A lower bound worked in full for maleimide (C₄H₃NO₂) with C1–O1 at 2.4 Å, (4e, 4o)

The model geometry is planar C2v, with these bond lengths in Å: C1–O1, C4–O2 1.20; C1–C2, C3–C4 1.49; C1–N, C4–N 1.38; C2–C3 1.33; C2–H1, C3–H2 1.07; N–H3 1.01. Angles: C4–N–C1 112°, O1–C1–N 126°, H1–C2–C1 122°. From there C1–O1 is set to 2.4 Å, the pieces moving rigidly. H is the Coulomb Hamiltonian of 4 electrons in the 4 natural orbitals of a ¹A′ CASSCF/6-31G solution, with 23 inner orbitals (20 a′, 3 a″) kept full.

Orbitals (Cs labels; main atomic weights):
1 (a′): σ(C1–O1); O1 2p 53%, C1 2p 32%
2 (a″): π(C1–O1); O1 2p 56%, C1 2p 32%
3 (a″): π*(C1–O1); O1 2p 44%, C1 2p 40%
4 (a′): σ*(C1–O1); O1 2p 47%, C1 2p 34%

With E_pq = Σ_σ a†_pσ a_qσ, and leaving out the constant energy of the nuclei and inner orbitals, H = Σ h_pq E_pq + ½ Σ (pq|rs)(E_pq E_rs − δ_qr E_ps). The integrals below, rounded to whole millihartrees (mEh), define this finite model, whose lower bounds say nothing about the continuum. Those not related to them by permutation symmetry are zero.
h₁₁ = −1744, h₂₂ = −1548, h₃₃ = −1456, h₄₄ = −1635, h₁₄ = 195, h₂₃ = −356
(11|11) = 494, (22|22) = 425, (33|33) = 402, (44|44) = 524, (11|22) = 414, (11|33) = 400, (11|44) = 503, (22|33) = 409, (22|44) = 427, (33|44) = 416
(12|12) = 22, (13|13) = 19, (14|14) = 234, (23|23) = 220, (24|24) = 22, (34|34) = 24
(11|14) = −50, (11|23) = 89, (12|24) = −1, (12|34) = −22, (13|24) = −20, (13|34) = 2, (14|22) = −76, (14|23) = −187, (14|33) = −44, (14|44) = −50, (22|23) = 118, (23|33) = 79, (23|44) = 88, (24|34) = −1

Enclose its lowest singlet energy E by a trial state and a certificate short enough to check.

Energy bounds are rounded outwards (lower ones down, upper ones up), and floors on eigenvalues and the certificate's constant are rounded down. Gaps come from the printed energies.

The determinant Φ with occupations |2200⟩ has E₀ = 2h₁₁ + 2h₂₂ + (11|11) + (22|22) + 4(11|22) − 2(12|12) = −4053. These orthogonal functions have its spin:
E₃₂²Φ/2, with coupling to Φ (23|23) = 220, lies −2h₂₂ + 2h₃₃ − (22|22) + (33|33) − 4(11|22) + 4(11|33) + 2(12|12) − 2(13|13) = 111 above it
E₄₁²Φ/2, with coupling to Φ (14|14) = 234, lies −2h₁₁ + 2h₄₄ − (11|11) + (44|44) − 4(11|22) + 4(22|44) + 2(12|12) − 2(24|24) = 300 above it
E₃₁²E₄₂²Φ/4, with coupling to Φ 0
E₃₁E₄₂Φ, with squared norm 4 and coupling to Φ 4(13|24) − 2(14|23) = 294
On Φ and these, H − E₀ has the lower triangle [0; 220, 111; 234, 0, 300; 0, 234, 220, 413; 294, 418, 418, 294, 120]. The coefficients 1, −0.95, −0.67, 0.43, 0.19 give E ≤ −4053 − 831.52/2.6807 ≤ −4363.18. Full CI, which is numerically exact, gives E ≤ −4384.869, so the correlation energy E₀ − E is 331.869 mEh.

On 4 electrons, H is a sum over pairs of K = (h + h′)/3 + v, where h and h′ act on the pair's two electrons and v is their repulsion. A singlet has on average 3 singlet and 3 triplet pairs. Each costs at least K's lowest eigenvalue for its spin (the D condition). The normalized pair 11 has 2×(−1744)/3 + 494 = −668.7, and 12 has (−1744 − 1548)/3 + 414 ± 22. Here are K's blocks, as rounded lower triangles, each with a floor on its eigenvalues that was proved by exact elimination.
Singlet 11, 14, 22, 23, 33, 44: [−668.7; 21.2, −389.3; 22.0, −1.4, −607.0; 0, −42.0, −0.9, −372.3; 19.0, 2.8, 220.0, −56.1, −568.7; 234.0, 21.2, 22.0, −1.4, 24.0, −566.0] ≥ −857.1
Singlet 12, 13, 24, 34: [−661.3; −29.7, −647.7; −12.0, −209.0, −612.0; −207.0, 23.0, −31.7, −590.3] ≥ −864.2
Triplet 12, 13, 24, 34: [−705.3; −29.7, −685.7; 10.0, 165.0, −656.0; 167.0, −19.0, −29.7, −638.3] ≥ −865.9
Triplet 14, 23: [−857.3; −2.0, −812.3] ≥ −857.5
So E ≥ −3×864.2 − 3×865.9 = −5190.3, a gap of 243% of the correlation energy.

Holes give the Q condition. The full shell has the Fock elements F₁₁ = −1744 + 494 + 2×414 − 22 + 2×400 − 19 + 2×503 − 234 = 1109, F₂₂ = −1548 + 425 + 2×414 − 22 + 2×409 − 220 + 2×427 − 22 = 1113, F₃₃ = −1456 + 402 + 2×400 − 19 + 2×409 − 220 + 2×416 − 24 = 1133, F₄₄ = −1635 + 524 + 2×503 − 234 + 2×427 − 22 + 2×416 − 24 = 1301, F₁₄ = −146 and F₂₃ = 196, and the energy tr(h + F) = −1727. Its 4 holes have −F for h and the same repulsion, and form 3 singlet and 3 triplet pairs.
Singlet 11, 14, 22, 23, 33, 44: [−245.3; −1.9, −66.3; 22.0, −1.4, −317.0; 0, −42.0, 74.5, −119.7; 19.0, 2.8, 220.0, 19.3, −353.3; 234.0, −1.9, 22.0, −1.4, 24.0, −343.3] ≥ −559.3
Singlet 12, 13, 24, 34: [−304.7; 23.7, −328.3; −28.3, −209.0, −355.7; −207.0, 6.7, 21.7, −371.3] ≥ −563.0
Triplet 12, 13, 24, 34: [−348.7; 23.7, −366.3; 26.3, 165.0, −399.7; 167.0, −2.7, 23.7, −419.3] ≥ −565.4
Triplet 14, 23: [−534.3; −2.0, −559.7] ≥ −559.9
So E ≥ −1727 − 3×563.0 − 3×565.4 = −5112.2, a gap of 219%.

Subtracting squares first does better. Let γ_pq = ⟨E_pq⟩ and Γ_pq,rs = Σ_στ ⟨a†_pσ a†_qτ a_sτ a_rσ⟩ = Γ_qp,sr = Γ_rs,pq in a real state, so that ⟨H⟩ = Σ h_pq γ_pq + ½ Σ (pr|qs) Γ_pq,rs. ‖B‖² is ⟨B†B⟩ summed over any spin components, P†_pq = a†_p↑a†_q↓ + a†_q↑a†_p↓ (one term if p = q), and σ_pq = a†_p σ a_q with Pauli's matrices.
s₁ = ‖E₁₄ − 0.68E₃₂ − 0.66E₂₃ + 0.56E₄₁‖² = 0.3136γ₁₁ + 0.4624γ₂₂ + 0.4356γ₃₃ + γ₄₄ + 1.3136Γ₁₄,₄₁ + 0.898Γ₂₃,₃₂ + 1.12Γ₁₁,₄₄ − 2.0992Γ₁₂,₄₃ − 2.0816Γ₁₃,₄₂ + 0.8976Γ₂₂,₃₃
s₂ = ‖P†₂₂ + 0.79P†₂₃ + 0.54P†₃₃‖² = 2.5398 − 1.6241γ₂₂ − 0.9157γ₃₃ − 2.4332γ₂₃ + 0.5Γ₂₂,₂₂ + 0.6241Γ₂₃,₂₃ + 0.6241Γ₂₃,₃₂ + 0.1458Γ₃₃,₃₃ + 1.58Γ₂₂,₂₃ + 0.54Γ₂₂,₃₃ + 0.8532Γ₂₃,₃₃
s₃ = ‖0.91E₁₄ − 0.76E₂₂ + 0.51E₄₁ + 1‖² = 1 + 0.2601γ₁₁ − 0.9424γ₂₂ + 0.8281γ₄₄ + 2.84γ₁₄ + 1.0882Γ₁₄,₄₁ + 0.5776Γ₂₂,₂₂ + 0.9282Γ₁₁,₄₄ − 2.1584Γ₁₂,₄₂
s₄ = ‖P†₁₂ − 0.61P†₃₄ − 0.57P†₂₄ + 0.5P†₁₃‖² = 3.894 − 1.25γ₁₁ − 1.3249γ₂₂ − 0.6221γ₃₃ − 0.697γ₄₄ + 1.75γ₁₄ − 1.6954γ₂₃ + Γ₁₂,₁₂ + Γ₁₂,₂₁ + 0.25Γ₁₃,₁₃ + 0.25Γ₁₃,₃₁ + 0.3249Γ₂₄,₂₄ + 0.3249Γ₂₄,₄₂ + 0.3721Γ₃₄,₃₄ + 0.3721Γ₃₄,₄₃ + Γ₁₂,₁₃ − 1.14Γ₁₂,₂₄ + Γ₁₂,₃₁ − 1.22Γ₁₂,₃₄ − 1.14Γ₁₂,₄₂ − 1.22Γ₁₂,₄₃ − 0.57Γ₁₃,₂₄ − 0.61Γ₁₃,₃₄ − 0.57Γ₁₃,₄₂ − 0.61Γ₁₃,₄₃ + 0.6954Γ₂₄,₃₄ + 0.6954Γ₂₄,₄₃
s₅ = ‖P†₁₁ + 0.51P†₄₄ + 0.2P†₂₂‖² = 1.3001 − γ₁₁ − 0.04γ₂₂ − 0.2601γ₄₄ + 0.5Γ₁₁,₁₁ + 0.02Γ₂₂,₂₂ + 0.13005Γ₄₄,₄₄ + 0.2Γ₁₁,₂₂ + 0.51Γ₁₁,₄₄ + 0.102Γ₂₂,₄₄
s₆ = ‖σ₁₁ − σ₄₄ + 0.95σ₃₃ − 0.95σ₂₂‖² = 3γ₁₁ + 2.7075γ₂₂ + 2.7075γ₃₃ + 3γ₄₄ − 3Γ₁₁,₁₁ + 1.9Γ₁₂,₁₂ + 3.8Γ₁₂,₂₁ − 1.9Γ₁₃,₁₃ − 3.8Γ₁₃,₃₁ + 2Γ₁₄,₁₄ + 4Γ₁₄,₄₁ − 2.7075Γ₂₂,₂₂ + 1.805Γ₂₃,₂₃ + 3.61Γ₂₃,₃₂ − 1.9Γ₂₄,₂₄ − 3.8Γ₂₄,₄₂ − 2.7075Γ₃₃,₃₃ + 1.9Γ₃₄,₃₄ + 3.8Γ₃₄,₄₃ − 3Γ₄₄,₄₄

In ⟨H⟩ − 158s₁ − 48.9s₂ − 26s₃ − 20s₄ − 19.6s₅ − s₆, these coefficients change:
constant: −2.5398×48.9 − 26 − 3.894×20 − 1.3001×19.6 ≥ −253.56
γ₁₁: −1744 − 0.3136×158 − 0.2601×26 + 1.25×20 + 19.6 − 3×1 ≈ −1758.71
γ₂₂: −1548 − 0.4624×158 + 1.6241×48.9 + 0.9424×26 + 1.3249×20 + 0.04×19.6 − 2.7075×1 ≈ −1492.56
γ₃₃: −1456 − 0.4356×158 + 0.9157×48.9 + 0.6221×20 − 2.7075×1 ≈ −1470.31
γ₄₄: −1635 − 158 − 0.8281×26 + 0.697×20 + 0.2601×19.6 − 3×1 ≈ −1798.49
γ₁₄: 390 − 2.84×26 − 1.75×20 = 281.16
γ₂₃: −712 + 2.4332×48.9 + 1.6954×20 ≈ −559.11
Γ₁₁,₁₁: 247 − 0.5×19.6 + 3×1 = 240.2
Γ₁₂,₁₂: 414 − 20 − 1.9×1 = 392.1
Γ₁₂,₂₁: 22 − 20 − 3.8×1 = −1.8
Γ₁₃,₁₃: 400 − 0.25×20 + 1.9×1 = 396.9
Γ₁₃,₃₁: 19 − 0.25×20 + 3.8×1 = 17.8
Γ₁₄,₁₄: 503 − 2×1 = 501
Γ₁₄,₄₁: 234 − 1.3136×158 − 1.0882×26 − 4×1 ≈ −5.84
Γ₂₂,₂₂: 212.5 − 0.5×48.9 − 0.5776×26 − 0.02×19.6 + 2.7075×1 ≈ 175.35
Γ₂₃,₂₃: 409 − 0.6241×48.9 − 1.805×1 ≈ 376.68
Γ₂₃,₃₂: 220 − 0.898×158 − 0.6241×48.9 − 3.61×1 ≈ 43.99
Γ₂₄,₂₄: 427 − 0.3249×20 + 1.9×1 ≈ 422.4
Γ₂₄,₄₂: 22 − 0.3249×20 + 3.8×1 ≈ 19.3
Γ₃₃,₃₃: 201 − 0.1458×48.9 + 2.7075×1 ≈ 196.58
Γ₃₄,₃₄: 416 − 0.3721×20 − 1.9×1 ≈ 406.66
Γ₃₄,₄₃: 24 − 0.3721×20 − 3.8×1 ≈ 12.76
Γ₄₄,₄₄: 262 − 0.13005×19.6 + 3×1 ≈ 262.45
Γ₁₁,₂₂: 22 − 0.2×19.6 = 18.08
Γ₁₁,₄₄: 234 − 1.12×158 − 0.9282×26 − 0.51×19.6 ≈ 22.91
Γ₁₂,₁₃: 178 − 20 = 158
Γ₁₂,₂₄: −2 + 1.14×20 = 20.8
Γ₁₂,₃₁: −20
Γ₁₂,₃₄: −40 + 1.22×20 = −15.6
Γ₁₂,₄₂: −152 + 2.1584×26 + 1.14×20 ≈ −73.08
Γ₁₂,₄₃: −374 + 2.0992×158 + 1.22×20 ≈ −17.93
Γ₁₃,₂₄: −44 + 0.57×20 = −32.6
Γ₁₃,₃₄: 4 + 0.61×20 = 16.2
Γ₁₃,₄₂: −374 + 2.0816×158 + 0.57×20 ≈ −33.71
Γ₁₃,₄₃: −88 + 0.61×20 = −75.8
Γ₂₂,₂₃: 236 − 1.58×48.9 ≈ 158.74
Γ₂₂,₃₃: 220 − 0.8976×158 − 0.54×48.9 ≈ 51.77
Γ₂₂,₄₄: 22 − 0.102×19.6 ≈ 20
Γ₂₃,₃₃: 158 − 0.8532×48.9 ≈ 116.28
Γ₂₄,₃₄: 176 − 0.6954×20 ≈ 162.09
Γ₂₄,₄₃: −2 − 0.6954×20 ≈ −15.91
Sharing each, unrounded, among its equal moments gives new integrals, and a new K.
Singlet 11, 14, 22, 23, 33, 44: [−692.07; −4.44, −690.58; 18.08, −1.41, −644.35; 0, −42.00, −19.54, −566.96; 19.00, 2.83, 51.77, −49.56, −587.05; 22.91, −4.44, 20.00, −1.41, 24.00, −674.09] ≥ −708.12
Singlet 12, 13, 24, 34: [−693.46; −24.18, −661.64; 20.72, −33.15, −655.31; −16.76, 17.06, −20.09, −670.19] ≥ −708.10
Triplet 12, 13, 24, 34: [−689.86; −4.18, −697.24; 0.08, 0.55, −693.92; 1.16, −0.86, −4.18, −695.70] ≥ −699.28
Triplet 14, 23: [−678.89; −2.00, −654.94] ≥ −679.06
So E ≥ −253.56 − 3×708.12 − 3×699.28 = −4475.76, a gap of 27%, and with the short trial state −4475.76 ≤ E ≤ −4363.18.

What each square buys, with the weights optimized afresh each time:
square | E ≥ with those up to it | E ≥ with all but it
s₁ | −4587 | −5105
s₂ | −4546.9 | −4560.0
s₃ | −4512.7 | −4512.9
s₄ | −4481.5 | −4498.7
s₅ | −4477.1 | −4481.5
s₆ | −4475.3 | −4477.1

A semidefinite program over all squares of aa, a†a† and a†a (DQG) certifies −4389.61 (a gap of 1.4%, in 0.03 s). Adding T1 and T2′, the sums of two squares of cubic operators whose three-electron terms cancel, gives −4385.648 (a gap of 0.23%, in 0.08 s).